Is there a gap in a qutrit chain with the moves 01 ↔ 22 and 02 ↔ 12?

Each site of an infinite chain has the states |0⟩, |1⟩, |2⟩, and H = Σhᵢ, where hᵢ acts on 2 consecutive sites as 3P₁ + P₂ + P₃, with orthogonal projectors on
P₁: |01⟩ − 2|22⟩
P₂: 2|02⟩ − 3|12⟩
P₃: |10⟩
Bound Δ, the infimum of the positive spectrum over all finite defects and domain walls between zero-energy states.

All bounds are rounded outwards (lower ones down, upper ones up). The percentage width comes from the printed bounds.

Up to period 3, the repeating patterns on which no term acts are 0 and 1.

Upper bounds. H maps a finite defect in such patterns only to other shapes and positions of it, and any positive level among these is at least Δ. A search of hundreds of defects for low levels gave these examples:
- …111 21 000… and …111 021 000… form a closed class, which stays in place. On it 13H = [[22,−6], [−6,30]]. Here the lowest level is (26 − 2√13)/13 ≤ 1.446.
- …111 000… cannot move. On it H = 1.
- …111 2 000… and …111 02 000… form a closed class, which stays in place. On it 13H = [[9,−6], [−6,17]]. Here the lowest level is (13 − 2√13)/13 ≤ 0.4453.
- …000 2 111… reaches more than 1000 shapes. Keeping 3, 10, 40, 200, 1000 of them, always adding the narrowest neighbour (widths up to 3, 4, 6, 9, 11), and minimizing ⟨H²⟩/⟨H⟩, which ignores zero modes, gives Δ ≤ 0.282, 0.156, 0.0296, 0.0277, 0.0277.

On 3 sites, h₁+h₂ splits the strings on which it acts into connected classes:
001 022 101 122: [[39,−78,0,0], [−78,176,0,−30], [0,0,104,−78], [0,−30,−78,201]]/65, characteristic polynomial 325x⁴ − 2600x³ + 6175x² − 3900x + 144, eigenvalues 0.0393, 0.925, 3.08, 3.96
002 012 201 222: [[20,−30,0,0], [−30,84,0,−78], [0,0,39,−78], [0,−78,−78,312]]/65, characteristic polynomial x(325x³ − 2275x² + 2868x − 648), eigenvalues 0, 0.290, 1.26, 5.45
010 220: [[8,−6], [−6,12]]/5, characteristic polynomial 5x² − 20x + 12, eigenvalues (10 − 2√10)/5, (10 + 2√10)/5
011 221: [[3,−6], [−6,12]]/5, eigenvalues 0, 3
020 120 (and 2 more with this spectrum): [[4,−6], [−6,9]]/13, eigenvalues 0, 1
100 (and 2 more with this spectrum): 1
102 112: [[17,−6], [−6,9]]/13, characteristic polynomial 13x² − 26x + 9, eigenvalues (13 − 2√13)/13, (13 + 2√13)/13

Lower bounds. Let εₘ be the least nonzero level of m consecutive terms with open ends. Terms more than 1 apart commute, so their products are ≥ 0, and ‖h‖ ≤ 3. Squaring the block and adding its translates, as Knabe did, then gives Δ ≥ (mεₘ − 3)/(m − 1), which no length below makes positive. More flexibly, a semidefinite program makes Σᵢⱼhᵢhⱼ/(m − |i − j|) − γΣhᵢ/m + Y⊗1 − 1⊗Y ≥ 0 on the block, where Y acts on the excited states of m − 1 terms, within each class of strings that they connect. Over all translates Y cancels and only distant products are missing, so H² ≥ γH and Δ ≥ γ.
m | largest matrix | εₘ ≥ | in the class of | unknowns in Y | γ | seconds
2 | 4 | 0.0393 | 001 | 3 | fails (≈ −2.0) | 0.02
3 | 8 | 0.0185 | 0002 | 29 | fails (≈ −0.46) | 0.04
4 | 16 | 0.0185 | 00021 | 175 | fails (≈ −0.026) | 0.08
5 | 32 | 0.0185 | 000211 | 873 | 0.0185 | 0.6
6 | 64 | 0.0185 | 0002111 | 4229 | 0.0185 | 18
7 | 128 | 0.0185 | 00021111 | – | not run | 0.6
8 | 256 | 0.0185 | 000211111 | – | not run | 2

What mattered at m = 5. Each version of that inequality is limited by a worst block state (uncertified), whose products at distance 0, 1, … add up to about the best γ, in units of its energy. With Y = 0 it has 36, 48, 16, ≈0, ≈0% of its energy on successive terms, whereas Y forces equal shares.
version | % of its energy in the leading parts of h | products by distance | γ
Y = 0 | P₁: 74, P₃: 16, P₂: 10 | 2.488, −3.010, ≈0, ≈0, ≈0 | none
no products beyond distance 1 | P₁: 79, P₂: 17, P₃: 4 | 2.579, −3.212 | none
full | P₁: 58, P₂: 32, P₃: 10 | 2.1490, −2.5013, 0.3709, ≈0, ≈0 | 0.0185

So 0.0185 ≤ Δ ≤ 0.0277, a width of 33% of the upper bound.